Sum-rule bounds on the polarizability of MgF⁻

MgF⁻ has a bond of 1.85 Å, with z pointing from Mg to F. Ĥ is the Coulomb Hamiltonian of 8 electrons (14 more are frozen) in 8 orbitals: 6σ² 2π⁴ 7σ² of Hartree–Fock (RHF) in aug-cc-pVDZ, and the 4 virtual combinations spanning their coupled response to an electric field along x. Its rounded integrals define a finite-basis problem, not the continuum one. Energies are in Eh, with totals counted from E(RHF) = −299.133 Eh. The Fock levels are 6σ −0.387 (97% on F), 2π −0.357 (98% on F), 7σ −0.041 (99% on Mg), v₁ 0.128, v₂ 0.422, v₃ 0.555 and v₄ 0.555. Percentages are uncertified weights of orbitals on atoms and, below, of vectors in excitations i → a of the RHF determinant (only the largest are listed).

ψ is the lowest of 480 ¹A₁ states (in C₂v). An excited state n, at ω above it, has strength s = |⟨n|X|ψ⟩|², where X sums the electrons' coordinates. Bound α_xx = 2Σs/ω in atomic units, from the sums m_k = Σsωᵏ, which are expectation values in ψ, and a sharp floor under ω. Bounds are rounded outwards. Widths are taken from the printed bounds; other table entries, intermediate steps and diagnostics use unrounded values.

X takes ψ into 444 excited ¹B₁ states, as 88% 7σ → v₁. The lowest (99% 7σ → v₁) has ω ≥ Δ = 0.072. Both ψ and Δ come from an untimed diagonalization, and are then verified. The sums are m₀ = 10.2556, m₁ = 1.25114, m₂ = 0.393224 and m₃ = 0.251744. Putting every ω at Δ gives Unsöld's α_xx ≤ 2m₀/Δ = 20.511/0.072 ≈ 285. The mean is a₁ = m₁/m₀ = 0.12200, so by convexity α_xx ≥ 20.511/0.12200 ≈ 168. With the variance b₁² = m₂/m₀ − a₁² ≈ 0.023459, the worst case is a 2×2 matrix with elements a₁, b₁ and a* that has one level at Δ. That needs a* = 0.072 + 0.023459/(0.12200 − 0.072) ≈ 0.5412, so α_xx ≤ 20.511/(0.12200 − 0.023459/0.5412) ≈ 261. From m₃ the true element is a₂ ≈ 0.7250, and 20.511/(0.12200 − 0.023459/0.7250) ≈ 228 is a lower bound again. In general the sums through m_2k fix k Lanczos steps, and α_xx = 2m₀/(a₁ − b₁²/(a₂ − b₂²/…)). As the derivatives of 1/ω alternate in sign, this is too low when cut off after a_k (Gauss), and too high when closed by the a* that puts a pole at Δ (Radau):
k | a_k | b_k | a* | α_xx ≥ | ≤ | width/middle
1 | 0.1220 | 0.1532 | 0.5412 | 168 | 261 | 43%
2 | 0.7250 | 0.4625 | 1.236 | 228 | 259 | 13%
3 | 1.527 | 0.6038 | 1.324 | 250.4 | 257.5 | 2.8%
4 | 2.351 | 0.8629 | 0.7973 | 253.9 | 256.9 | 1.2%
5 | 2.216 | 1.844 | 2.470 | 254.6 | 256.7 | 0.82%
6 | 4.201 | 1.457 | 1.298 | 255.1 | 256.4 | 0.51%
7 | 5.483 | 1.962 | 0.9918 | 255.26 | 255.85 | 0.23%
8 | 3.977 | 2.854 | 2.800 | 255.29 | 255.65 | 0.14%
9 | 7.515 | 1.953 | 0.8807 | 255.30 | 255.42 | 0.047%

The 9 steps take 2 ms. At k = 2, Gauss puts the rounded strengths 9.70 at 0.085 and 0.56 at 0.762, and Radau 9.13 at 0.072, 1.09 at 0.498 and 0.03 at 1.513. The uncertified spectrum's main lines are 9.16 at 0.073 (99% 7σ → v₁), 0.321 at 0.441 (89% 7σ → v₄) and 0.381 at 0.471 (92% 2π → v₂). Radau's pole at Δ gives 98% of its bound, and the real level 98% of α_xx. The upper side has 9.3% of the unrounded slack. The oscillator strengths sum to 2m₁ = 2.50, against 8 active electrons.

For comparison, coupled Hartree–Fock with all electrons and all of aug-cc-pVDZ gives α_xx = 242 (uncertified). At a frequency ν < 0.072, 2/ω becomes 1/(ω − ν) + 1/(ω + ν). At k = 9, the ν² coefficient of α_xx lies in [47121, 47298], and α_xx(ν) in:
ν | k = 1 | k = 2 | k = 9
0.022 | [173, 288] | [245, 285] | [280.39, 280.62]
0.043 | [191, 404] | [306, 399] | [388.7, 390.0]
0.065 | [234, 1396] | [543, 1376] | [1217, 1281]